Moment hierarchy for the mixed-spin (1/2, 5/2) Heisenberg model on the bond-decorated triangular lattice

Spins 1/2 (A sites) and 5/2 (B sites) sit on the infinite triangular lattice with an extra site on every bond. Its 2D cell has four sites (A, B1 to B3), and B1(1,−1) is B1 shifted by (1,−1) cells. Each cell's six bonds are equivalent, with J = 1: A–B1, A–B1(1,−1), A–B2, A–B2(0,1), A–B3, A–B3(−1,0).
H = Σ J Sᵢ·Sⱼ counts each bond once, with ħ = 1. Bound the ground-state energy per site, e.

Bounds and proved ranges are rounded outwards (lower ends down, upper ends up). Gaps and percentages come from the printed numbers.

Let c be the mean of ⟨S·S⟩ over the bonds. Then e = 1.5 c. Squares give a first bound. Their four-spin terms cancel by S×S = iS, and an unbonded pair is given its extreme S·S.
Let S be A's spin, and L the sum over B1, B1(1,−1), B2, B2(0,1), B3, B3(−1,0). For U = −16S − 0.5 L + iS×L and V = 8 + S·L,
  0 ≤ U†·U + V² = 256 + 62S·L + L².
On average S·L = 6c and L² ≤ 240, so 372c ≥ −496.
Multiplying by 0.004032 gives e ≥ −1.99988 + R, with the remainder R = 0.0001 c (rounded away from zero). Since c ≥ −7/4, R ≥ −0.00018. So e ≥ −2.0001.

Any state bounds e from above. These repeat a unit along the given cell vectors, perhaps with commuting or disjoint gates on top, so that interval arithmetic can evaluate them on the infinite lattice.
optimized unit | repeated by | e ≤
four unentangled spins | (1,0) (0,1) | −1.875 + 10⁻⁶
four spins with 6 commuting gates exp(−iθSᶻSᶻ), one a bond, in local axes | (1,0) (0,1) | −1.9958
one 8-site, one 6-site, one 5-site and one 1-site cluster | (2,−3) (1,1) | −1.9445
one 8-site, one 6-site, one 5-site and one 1-site cluster joined by five 2-site gates | (2,−3) (1,1) | −1.9647

The matrix ⟨P†Q⟩ over any list of operators is positive semidefinite in every state. A ground state averaged over symmetries keeps its energy, so entries can be equated under translations and 12 point operations, and many vanish or coincide by spin symmetries and time reversal. Optimizing over the remaining entries, or moments, is a semidefinite program, whose dual certificate is verified in interval arithmetic. Lists are centred on A and B1, with 1 included, and reach is the sum of an operator's sites' distances from the centre, in bonds. For example, with A, B1, B2 as sites 0 to 2, the matrix's real part, summed over components, includes
P \ Q | S₀ | S₁ | S₂ | iS₀×S₁ | iS₀×S₂
S₀ | 3/4 | c | c | −c | −c
S₁ | c | 35/4 | ⟨S₁·S₂⟩ | c | 0
S₂ | c | ⟨S₁·S₂⟩ | 35/4 | 0 | c
iS₀×S₁ | −c | c | 0 | 35/8 − (1/2)c | (1/2)⟨S₁·S₂⟩
iS₀×S₂ | −c | 0 | c | (1/2)⟨S₁·S₂⟩ | 35/8 − (1/2)c

rung | operators added (how many at each centre) | moments | e ≥ | relative gap to −1.9958 | seconds
1 | Sᵢ to reach 1 (7+3) | 5 | −3.8427 | 93% | <0.1
2 | Sᵢ to reach 6 (109+113) | 110 | −3.8427 | 93% | 0.3
3 | Sᵢ·Sⱼ on bonds to reach 7 (60+60) | 187 | −2.2820 | 14% | 0.4
4 | Sᵢ×Sⱼ on bonds to reach 7 (60+60) | 339 | −2.1246 | 6.5% | 1
5 | rank-2 SᵢSⱼ on bonds to reach 7 (60+60) | 339 | −2.1246 | 6.5% | 1
6 | products of spins two steps apart to reach 2 (63+33) | 742 | −1.9973 | 0.075% | 3
7 | three-spin products to reach 3 (84+44) | 1331 | −1.9970 | 0.060% | 5
8 | Sᵢ·Sⱼ on bonds to reach 11 (144+144); products of spins two steps apart to reach 8 (693+597) | 4414 | −1.9969 | 0.055% | 100
Rank 2 is the symmetric traceless part of the tensor product, and pairs two steps apart get all three products. Three-spin products live on connected triples, as Sᵢ(Sⱼ·Sₖ) and Sᵢ·(Sⱼ×Sₖ). The levels of a six-arm star require 6c ≥ −8, but rungs 1, 2, 3, 4 and 5 have −15.371, −15.371, −9.128, −8.498 and −8.498. Rung 6 has −7.989.

Starting from rung 7's −1.9970, each group of operators is either dropped or extended by one shell, and the extensions' gains were used to choose rung 8:
operators | e ≥ if dropped | next reach (how many) | moments | e ≥ if extended
Sᵢ | −1.9978 | 7 (169+133) | 1578 | −1.9970
Sᵢ·Sⱼ on bonds | −1.9970 | 9 (114+82) | 1449 | −1.9970
Sᵢ×Sⱼ on bonds | −1.9999 | 9 (114+82) | 1565 | −1.9970
rank-2 SᵢSⱼ on bonds | −1.9970 | 9 (114+82) | 1683 | −1.9970
products of spins two steps apart | −1.9973 | 4 (171+129) | 1909 | −1.9969
three-spin products | −1.9973 | 5 (84+124) | 2232 | −1.9970
Dropping Sᵢ×Sⱼ on bonds costs most, 0.0029 or 242% of that rung's gap. Adding Sᵢ·Sⱼ on bonds gained 1.5607 at first, but none of that is lost by dropping them now.

Rung 8 raises the −2.0001 worked out above to −1.9969, with a separate certificate that isn't printed. So −1.9969 ≤ e ≤ −1.9958. Quantum Monte Carlo on 896 sites at temperature 1/20 gives an uncertified −1.9965 ± 0.0004. Minimizing and maximizing a mean under rung 7 and e ≤ −1.9958 bounds it too.
symmetry-averaged mean | rung 8, uncertified | proved range
S·S on A–A(1,0) (2 steps) | 0.226 | 0.219 to 0.232
S·S on A–B1(1,0) (3 steps) | −1.171 | −1.199 to −1.146
S·S on A–B1(−1,0) (3 steps) | −1.170 | −1.194 to −1.147
S·S on A–A(1,1) (4 steps) | 0.220 | 0.208 to 0.233 (valid, but the solve stopped short)
S·S on A–A(2,0) (4 steps) | 0.220 | 0.208 to 0.233